Temple and Schur bounds for Fe₄ as a butterfly

All 4 sites are Fe³⁺ (s = 5/2). H = Σ J Sᵢ·Sⱼ over 5 bonds (model values, cm⁻¹):
J = 60 on 1–2
J = 40 on 2–4
J = 30 on 1–3, 1–4, 2–3
Bound E(S), the lowest energy of total spin S, and find the ground state's spin.

Bounds are rounded outwards (lower ones down, upper ones up), and the squared elements w and the terms of Schur's sum are rounded up. Errors and differences come from the printed numbers.

With S(…) summing spins, H is H₀ = 60 S₁·S₂ + 30 S(1,2)·S(3,4) plus V = 10 S₂·S₄. If S(1,2) and S(3,4) have spins a and b, H₀ has Kambe's levels ε = 15 a(a+1) − 15 b(b+1) + 15 S(S+1) − 525. Also 10 S₂·S₄ ≥ −10×(5/2)×(5/2 + 1) = −87.5.

By Weyl, a sector's nth level is at least its nth ε − 87.5; ρ is this bound for n = 2. Its first Kambe state has ⟨H⟩ = η ≥ E, where each bond of V adds J × projection factors × the dot product of the groups it joins. V's squared elements w to other states follow from 6j symbols, and only nonzero ones are listed. Temple gives E ≥ η − Σw/(ρ − η) if η < ρ. The Schur complement gives E ≥ L if L < ρ and Σ w/(ε − 87.5 − L) ≤ η − L.

S = 2, 21 multiplets: (a, b) = (3, 5) at ε = −705, (2, 4) at −645, (1, 3) at −585, (4, 5) at −585, …
  η = −705 + 10×(1/2)×(1/2)×(−18) = −750, and ρ = −732.5.
  To (2, 4) at −645: w = 10²×495/112 < 442
  To (4, 5) at −585: w = 10²×5/3 < 166.7
  To (3, 4) at −555: w = 10²×11/24 < 45.84
  To (4, 4) at −435: w = 10²×5/378 < 1.323
  Temple: E ≥ −750 − 655.863/17.5 ≥ −787.48.
  Schur: L = −765.55 works, as 442/33.05 + 166.7/93.05 + 45.84/123.05 + 1.323/243.05 ≤ 13.374 + 1.792 + 0.373 + 0.006 = 15.545 ≤ 15.55.

S = 3, 24 multiplets: (a, b) = (2, 5) at ε = −705, (1, 4) at −615, (3, 5) at −615, (2, 4) at −555, …
  η = −705 + 10×(1/2)×(1/2)×(−12) = −735, and ρ = −702.5.
  To (1, 4) at −615: w = 10²×44/9 < 488.9
  To (3, 5) at −615: w = 10²×243/56 < 434
  To (2, 4) at −555: w = 10²×11/24 < 45.84
  To (3, 4) at −465: w = 10²×9/112 < 8.036
  Temple: E ≥ −735 − 976.776/32.5 ≥ −765.06.
  Schur: L = −753.54 works, as 488.9/51.04 + 434/51.04 + 45.84/111.04 + 8.036/201.04 ≤ 9.579 + 8.504 + 0.413 + 0.04 = 18.536 ≤ 18.54.

Diagonalization certifies −756.9174 ≤ E(2) ≤ −756.9173. Errors from that upper end, relative to η − E ≈ −750 + 756.9173 = 6.9173, with Schur and Ritz keeping the lowest Kambe states exactly:
  Weyl: ≥ −792.5 (514%)
  Temple: ≥ −787.48 (442%)
  1 state: ≥ −765.55 (125%), ≤ −750 (100%)
  2 states: ≥ −757.80 (13%), ≤ −755.18 (25%)
  4 states: ≥ −756.931 (0.20%), ≤ −756.867 (0.73%)
  5 states: ≥ −756.933 (0.23%), ≤ −756.871 (0.67%)
  13 states: ≥ −756.9174 (<0.01%), ≤ −756.9171 (<0.01%)
Schur's bound holds at every size, but need not rise with it.
Second-order perturbation theory, −750 − 442/60 − 166.7/120 − 45.84/150 − 1.323/270 ≈ −759.07, is too low by 31% of η − E.

For other spins Weyl gives E(1) ≥ −732.5 from (4, 5), E(4) ≥ −732.5 from (1, 5), E(0) ≥ −612.5 from (0, 0), and no less for the rest. So S = 2 is lowest, by between −753.54 + 756.9173 = 3.3773 and −735 + 756.9174 = 21.9174 cm⁻¹.